Thermal correlation of the spin-½ Heisenberg antiferromagnet on the ruby lattice at T = 6

The infinite ruby lattice has sites A to F in each cell (x,y). The bonds are A–B, A–C, A–D(−1,0), A–E(0,−1), B–C, B–D, B–F(0,−1), C–E, C–F(−1,0), D–E, D–F, E–F and their translates, where a bare letter means cell 0. Each site has Pauli matrices σ = (X, Y, Z), and H is the sum of σᵢ·σⱼ over bonds. Bound ⟨Z₁Z₂⟩, where spin 1 is on A and spin 2 is on B, in any equilibrium state at temperature T = 6 that has all of H's symmetries.

Bounds are rounded outwards (lower ones down, upper ones up), unless marked "about". Gaps come from the printed numbers.

In equilibrium no local operator a can lower the free energy, which gives the energy–entropy balance ⟨a†[H,a]⟩/T ≥ ⟨a†a⟩ ln(⟨a†a⟩/⟨aa†⟩). The right side is convex, and so at least its tangent (1 + t)⟨a†a⟩ − c⟨aa†⟩ whenever c ≥ eᵗ.

Number the nearby sites 3 = C, 4 = D(−1,0), 5 = E(0,−1), 6 = D, 7 = F(0,−1). Then [H, Z₁] = −2iY₁X₂ + 2iX₁Y₂ − 2iY₁X₃ + 2iX₁Y₃ − 2iY₁X₄ + 2iX₁Y₄ − 2iY₁X₅ + 2iX₁Y₅, and so on. Symmetry, with complex conjugation, reduces the averages needed below to m₁ = ⟨Z₁Z₂⟩, m₂ = ⟨Z₁Z₄⟩, m₃ = ⟨Z₂Z₄⟩ and m₄ = ⟨Z₂Z₅⟩. Each inequality is scaled to whole numbers.

For a lower bound:
The positive operator (1 + X₂X₃)(1 + X₁X₃) gives 1 + 3m₁ ≥ 0.
So m₁ ≥ −1/3.

For an upper bound:
a = X₂ − X₁ + iY₁Z₂ − iZ₁Y₂ has ⟨a†a⟩ = 4 + 4m₁, ⟨aa†⟩ = 4 − 12m₁ and ⟨a†[H,a]⟩ = −16 − 48m₁ − 48m₂ − 8m₃ − 8m₄, and with t = 1, c = 11/4 gives 1 − 147m₁ − 24m₂ − 4m₃ − 4m₄ ≥ 0.
The positive operator (1 + X₂X₅)(1 + X₁X₅) gives 1 + m₁ + m₂ + m₄ ≥ 0.
The positive operator (1 + X₂X₄)(1 + X₁X₄) gives 1 + m₁ + m₂ + m₃ ≥ 0.
Added with weights 1, 3, 3, these make 7 − 141m₁ − 18m₂ − m₃ − m₄ ≥ 0. As no m exceeds 1 in size, m₁ ≤ 9/47, about 0.191.

Imposing this for every a on k connected sites, at 12 equally spaced t up to ±1.375, with stationarity and positive density matrices on k + 1 sites, is a semidefinite program. Gaps are relative to the size of a 14-site cluster's uncertified −0.15.
k | shapes of k sites | unknown averages | m₁ ≥ | m₁ ≤ | gap | time
1 | 1 | 2 | −1.000 | 0.334 | 889% | 0.09 s
2 | 2 | 5 | −0.334 | −0.012 | 215% | 0.2 s
3 | 4 | 50 | −0.260 | −0.044 | 144% | 2 s

At k = 3, the range is [−0.334, 0.334] without the balance inequalities, [−0.334, 0.048] with only the negative t, [−0.260, −0.039] with only the positive t, and [−0.279, −0.041] with four t up to ±1.125. Leaving out stationarity changes neither end by as much as 0.001. At other temperatures, with the t spaced to suit, it is [−0.050, −0.033] at T = 24, [−0.120, −0.050] at T = 12, [−0.334, 0.022] at T = 3 and [−0.334, 0.102] at T = 3/2.